Interstitial ordering on the simple cubic lattice, with a hard core, V₄, V₅ and V₆

The infinite simple cubic lattice consists of the integer points (x, y, z), with metric R² = x² + y² + z². Each site has an occupation n = 0 or 1, and H = Σ V nᵢnⱼ, counting each pair once, with couplings labelled by symmetry class. No two particles may form a pair of class 1, 2 or 3. The particles model guest atoms in the large cages of a perovskite framework, ignoring any lower symmetry of the host.

class | R² | example | pairs per site
1 | 1 | (0,0,0) to (1,0,0) | 3
2 | 2 | (0,0,0) to (1,1,0) | 6
3 | 3 | (0,0,0) to (1,1,1) | 4
4 | 4 | (0,0,0) to (2,0,0) | 3
5 | 5 | (0,0,0) to (2,1,0) | 12
6 | 6 | (0,0,0) to (2,1,1) | 12

Bound the least energy per site E₀ at each filling θ from 0 to close packing, for (V₄, V₅, V₆) = (5, −4, −1), (6, 3, 1), (10, 7, 3) and (4, 1, −1).

With spatial averages θ = ⟨n⟩ and P = ⟨nᵢnⱼ⟩, the energy per site is E = 3V₄P₄ + 12V₅P₅ + 12V₆P₆. An inequality that holds in every state of a small cluster can be averaged over all the cluster's symmetry images. That makes it a linear constraint on these moments in any configuration, periodic or not. Below, a, b, c, … are the values on a cluster's sites, in order, and brackets give the classes of their pairs. Coexisting domains of two structures attain the chord between their points (θ, E). Kanamori's method proves a chord to be E₀ by writing E minus the chord as a sum of nonnegative terms.

For (5, −4, −1), E = 15P₄ − 48P₅ − 12P₆. A search of periodic cells suggests these structures, with moments (θ, P₄, P₅, P₆):
I: the empty lattice; (0, 0, 0, 0); E = 0
II: particles only where 4x − y − 2z ≡ 0 mod 9 (9-site cell); (1/9, 0, 1/36, 1/36); E = −5/3
III: particles only at (0,0,0), (2,1,0), (0,2,0), (2,3,1), (1,1,2), (3,1,2), (0,3,2), (2,3,3), with periods (4,0,0), (0,4,0), (0,0,4) (64-site cell); (1/8, 1/32, 1/32, 1/32); E = −45/32

On the 5-site cluster a (0,−1,0), b (−1,0,0), c (1,0,0), d (0,1,0), e (0,0,2) [ab, ac, bd, cd excluded; ad, bc in class 4; ae, be, ce, de in 5], the integer N = a+b+c+d−e has ⟨N⟩ = 3θ and ⟨N²⟩ = 5θ + 4P₄ − 8P₅, so N(N−1) ≥ 0 gives L₁ = θ + 2P₄ − 4P₅ ≥ 0.
On the 19-site cluster a (0,0,−1), b (1,0,−1), c (0,1,−1), d (0,−1,0), e (1,−1,0), f (−1,0,0), g (0,0,0), k (1,0,0), l (2,0,0), m (−1,1,0), o (0,1,0), p (1,1,0), r (0,2,0), s (0,−1,1), t (−1,0,1), u (0,0,1), v (1,0,1), w (0,1,1), β (0,0,2), add these lines, whose means follow the arrows:
  2(l + r + β) + b + c + e + m + s + t → 12θ
  2(au + do + fk) − 2(gl + gr + gβ) → 0, in class 4
  −(as + at + bf + bu + cd + cu + dm + ef + eo + km + kt + os) − 2(al + ar + dl + dβ + fr + fβ + kr + kβ + lo + lu + oβ + ru) → −36P₅
  −(bm + bs + bw + ce + ct + cv + et + ew + ms + mv + ps + pt) → −12P₆
  2(lr + lβ + rβ) − 2(bt + cs + em) → 0, in a further class 7, with R² = 8
Over 204 allowed states the least sum is 0, so L₂ = θ − 3P₅ − P₆ ≥ 0.
Chord I–II is exact, as E + 15θ = 3L₁ + 12L₂ + 9P₄ ≥ 0.
On a (1,0,0), b (0,1,0), c (2,2,0), d (1,0,1), e (0,1,1) [ab, ad, ae, bd, be, de excluded; ac, bc in 5; cd, ce in 6], N = a+b−c+d+e has ⟨N⟩ = 3θ and ⟨N²⟩ = 5θ − 4P₅ − 4P₆, so N(N−1) ≥ 0 gives L₃ = θ − 2P₅ − 2P₆ ≥ 0.
On a (0,0,0), b (1,0,0), c (2,0,0), d (0,1,0), e (1,1,0), f (2,1,0), g (0,0,1), k (1,0,1), l (2,0,1), m (0,1,1), o (1,1,1), p (2,1,1) [50 pairs excluded; ac, df, gl, mp in 4; af, al, cd, cg, dp, fm, gp, lm in 5; ap, cm, dl, fg in 6], N = a+b+c+d+e+f+g+k+l+m+o+p has ⟨N⟩ = 12θ and ⟨N²⟩ = 12θ + 8P₄ + 16P₅ + 8P₆, so (N−1)(N−2) ≥ 0 gives L₄ = 1 − 12θ + 4P₄ + 8P₅ + 4P₆ ≥ 0.
Chord II–III is exact, as E − ((75/4)θ − 15/4) = (51/2)L₂ + (3/4)L₃ + (15/4)L₄ ≥ 0.
On a (0,0,0), b (2,0,0), c (0,1,0), d (0,0,1), e (0,1,1) [ac, ad, ae, cd, ce, de excluded; ab in 4; bc, bd in 5; be in 6], N = a−b+c+d+e has ⟨N⟩ = 3θ and ⟨N²⟩ = 5θ − 2P₄ − 4P₅ − 2P₆, so N(N−1) ≥ 0 gives L₅ = θ − P₄ − 2P₅ − P₆ ≥ 0.
Also 1/8 − θ = (1/8)L₄ + (1/2)L₅, so III is close-packed.

So at chemical potential μ the ground state has θ = 1/9 for −15 < μ < 75/4. A linear program at fixed θ also bounds E₀, starting from the range that the one-site moment leaves each term alone (Fréchet's inequalities). The table gives its bound at the θ of II and III as larger clusters are admitted, and the worst gap there, relative to |E| = 5/3 of II.

θ | 1/9 | 1/8 | gap
each term alone (Fréchet) | −20/3 | −15/2 | 366%
plus L on ≤ 5 sites | −31/18 | −31/16 | 32%
plus L on ≤ 12 sites | −31/18 | −31/16 | 32%
plus L on ≤ 19 sites | −5/3 | −45/32 | 0

For (6, 3, 1), E = 18P₄ + 36P₅ + 12P₆. The candidates are:
I: θ = 0, E = 0
IV: particles only at (0,0,0), with periods (2,2,0), (2,0,2), (0,2,2) (16-site cell); (1/16, 0, 0, 0); E = 0
V: particles only where 3x + 5y − z ≡ 0 mod 12 (12-site cell); (1/12, 0, 0, 1/36); E = 1/3
II: θ = 1/9, E = 4/3
VI: particles only at (0,0,0), with periods (2,0,0), (0,2,0), (1,1,2) (8-site cell); (1/8, 1/12, 0, 1/24); E = 2

Chord I–IV is exact, as E = 18P₄ + 36P₅ + 12P₆ ≥ 0.
On a (0,0,−1), b (1,0,−1), c (0,1,−1), d (1,1,−1), e (0,−1,0), f (1,−1,0), g (−1,0,0), k (0,0,0), l (1,0,0), m (2,0,0), o (−1,1,0), p (0,1,0), r (1,1,0), s (2,1,0), t (0,2,0), u (1,2,0), v (0,0,1), w (1,0,1), β (0,1,1), γ (1,1,1), add:
  −(e + f + g + m + o + s + t + u) − 2(a + b + c + d + k + l + p + r + v + w + β + γ) → −32θ
  2(av + bw + cβ + dγ) + ep + fr + gl + km + kt + lu + or + ps → 16P₄
  2(aw + aβ + bv + bγ + cv + cγ + dw + dβ) + am + at + bg + bu + ce + cs + df + do + em + eo + er + eβ + fg + fp + fs + fγ + gr + gt + gw + ks + ku + lo + lt + mp + mu + mv + ou + oγ + st + sβ + tv + uw → 48P₅
  2(aγ + bβ + cw + dv) + as + au + bo + bt + cf + cm + de + dg + eγ + fβ + gγ + mβ + ow + sv + tw + uv → 24P₆
Over 203 allowed states the least sum is −2, so L₆ = 1 − 16θ + 8P₄ + 24P₅ + 12P₆ ≥ 0.
Chord IV–V is exact, as E − (16θ − 1) = L₆ + 10P₄ + 12P₅ ≥ 0.
On a (0,0,−1), b (0,−1,0), c (−1,0,0), d (0,0,0), e (1,0,0), f (−1,1,0), g (0,1,0), k (1,1,0), l (0,−1,1), m (−1,0,1), o (0,0,1), p (1,0,1), r (0,1,1) [56 pairs excluded; ao, bg, ce, fk, lr, mp in 4; al, am, ap, ar, bf, bk, br, ck, cp, ef, em, gl in 5; fl, fp, kl, km in 6], N = a+b+c+d+e+f+g+k+l+m+o+p+r has ⟨N⟩ = 13θ and ⟨N²⟩ = 13θ + 12P₄ + 24P₅ + 8P₆, so (N−1)(N−2) ≥ 0 gives L₇ = 1 − 13θ + 6P₄ + 12P₅ + 4P₆ ≥ 0.
On the sites of L₆, add:
  −3(e + f + g + m + o + s + t + u) − 4(a + b + c + d + v + w + β + γ) − 6(k + l + p + r) → −80θ
  3(av + bw + cβ + dγ + ep + fr + gl + km + kt + lu + or + ps) → 36P₄
  3(em + eo + er + fg + fp + fs + gr + gt + ks + ku + lo + lt + mp + mu + ou + st) + 2(am + at + aw + aβ + bg + bu + bv + bγ + ce + cs + cv + cγ + df + do + dw + dβ + eβ + fγ + gw + mv + oγ + sβ + tv + uw) → 96P₅
  2(aγ + bβ + cw + dv) + as + au + bo + bt + cf + cm + de + dg + eγ + fβ + gγ + mβ + ow + sv + tw + uv → 24P₆
Over 203 allowed states the least sum is −6, so L₈ = 3 − 40θ + 18P₄ + 48P₅ + 12P₆ ≥ 0.
Chord V–II is not proved: E − (36θ − 30/11) = (3/22)L₆ + (24/11)L₇ + (3/22)L₈ + (15/11)P₄ ≥ 0 falls 2/33 short, at moments (1/11, 0, 1/132, 1/44) for which no structure was found.
On a (0,0,−1), b (1,0,−1), c (0,−1,0), d (1,−1,0), e (−1,0,0), f (0,0,0), g (1,0,0), k (0,1,0), l (1,1,0), m (0,0,1), o (1,0,1), p (0,1,1) [49 pairs excluded; am, bo, ck, dl, eg in 4; ao, ap, be, bm, cl, cp, de, dk, el, eo in 5; bp, dp in 6], N = a+b+c+d+e+f+g+k+l+m+o+p has ⟨N⟩ = 12θ and ⟨N²⟩ = 12θ + 10P₄ + 20P₅ + 4P₆, so (N−1)(N−2) ≥ 0 gives L₉ = 1 − 12θ + 5P₄ + 10P₅ + 2P₆ ≥ 0.
Chord II–VI is exact, as E − (48θ − 4) = 2L₄ + 2L₉ ≥ 0.
So θ = 1/16 for 0 < μ < 16. This leaves out the structures next to an unproved chord. At θ = 1/8 the linear program's bound, with Fréchet's inequalities always kept, drops from 2 to 15/8 without L₄ and 23/12 without L₉. No other single L matters there.

For (10, 7, 3), E = 30P₄ + 84P₅ + 36P₆. The candidates are:
I: θ = 0, E = 0
IV: θ = 1/16, E = 0
V: θ = 1/12, E = 1
VII: particles only at (0,0,0), with periods (2,0,0), (0,2,0), (0,0,2) (8-site cell); (1/8, 1/8, 0, 0); E = 15/4

Chord I–IV is exact, as E = 30P₄ + 84P₅ + 36P₆ ≥ 0.
Chord IV–V is exact, as E − (48θ − 3) = 3L₆ + 6P₄ + 12P₅ ≥ 0.
On a (0,0,−1), b (0,−1,0), c (−1,0,0), d (0,0,0), e (1,0,0), f (−1,1,0), g (0,1,0), k (1,1,0), l (0,−1,1), m (−1,0,1), o (0,0,1), p (1,0,1), r (0,1,1), s (1,1,1) [63 pairs excluded; ao, bg, ce, fk, lr, mp in 4; al, am, ap, ar, bf, bk, br, ck, cp, ef, em, fs, gl, ls, ms in 5; as, bs, cs, fl, fp, kl, km in 6], N = a+b+c+d+e+f+g+k+l+m+o+p+r+s has ⟨N⟩ = 14θ and ⟨N²⟩ = 14θ + 12P₄ + 30P₅ + 14P₆, so (N−1)(N−2) ≥ 0 gives L₁₀ = 1 − 14θ + 6P₄ + 15P₅ + 7P₆ ≥ 0.
On the sites of L₆, add:
  −4(e + f + g + m + o + s + t + u) − 6(a + b + c + d + v + w + β + γ) − 8(k + l + p + r) → −112θ
  4(av + bw + cβ + dγ + ep + fr + gl + km + kt + lu + or + ps) → 48P₄
  4(aw + aβ + bv + bγ + cv + cγ + dw + dβ + em + eo + er + fg + fp + fs + gr + gt + ks + ku + lo + lt + mp + mu + ou + st) + 3(am + at + bg + bu + ce + cs + df + do + eβ + fγ + gw + mv + oγ + sβ + tv + uw) → 144P₅
  4(aγ + bβ + cw + dv) + 2(as + au + bo + bt + cf + cm + de + dg + eγ + fβ + gγ + mβ + ow + sv + tw + uv) → 48P₆
Over 203 allowed states the least sum is −8, so L₁₁ = 1 − 14θ + 6P₄ + 18P₅ + 6P₆ ≥ 0.
Chord V–VII is not proved: E − (66θ − 50/11) = (15/11)L₆ + (4/11)L₇ + (14/11)L₁₀ + (17/11)L₁₁ ≥ 0 falls 1/22 short, at moments (1/11, 0, 1/132, 1/44) for which no structure was found.
So θ = 1/16 for 0 < μ < 48. This leaves out the structures next to an unproved chord.

For (4, 1, −1), E = 12P₄ + 12P₅ − 12P₆. The candidates are:
I: θ = 0, E = 0
V: θ = 1/12, E = −1/3
II: θ = 1/9, E = 0
III: θ = 1/8, E = 3/8

On a (0,0,−1), b (1,0,−1), c (0,1,−1), d (1,1,−1), e (0,−1,0), f (1,−1,0), g (−1,0,0), k (2,0,0), l (−1,1,0), m (2,1,0), o (0,2,0), p (1,2,0), r (0,0,1), s (1,0,1), t (0,1,1), u (1,1,1), add:
  a + b + c + d + r + s + t + u → 8θ
  −(as + at + br + bu + cr + cu + ds + dt) → −8P₅
  −(am + ap + bl + bo + cf + ck + de + dg + eu + ft + gu + kt + ls + mr + os + pr) − 2(au + bt + cs + dr) → −24P₆
Over 171 allowed states the least sum is 0, so L₁₂ = θ − P₅ − 3P₆ ≥ 0.
Chord I–V is exact, as E + 4θ = 4L₁₂ + 12P₄ + 16P₅ ≥ 0.
On a cluster of 25 sites, optimized weights (not listed), checked on all 1,138 allowed states, give L₁₃ = 1 − 10θ + 8P₄ + 10P₅ − 6P₆ ≥ 0.
Chord V–II is exact, as E − (12θ − 4/3) = (4/3)L₁₂ + (4/3)L₁₃ + (4/3)P₄ ≥ 0.
Chord II–III is exact, as E − (27θ − 3) = (3/2)L₂ + 3L₄ + (15/2)L₁₂ ≥ 0.
So θ = 1/12 for −4 < μ < 12 and θ = 1/9 for 12 < μ < 27. At θ = 1/8 the linear program's bound drops from 3/8 to 3/10 without L₄ and 1/4 without L₁₂. No other single L matters there.

The searches whose results were kept took 1 s, with candidate clusters and inequalities already listed.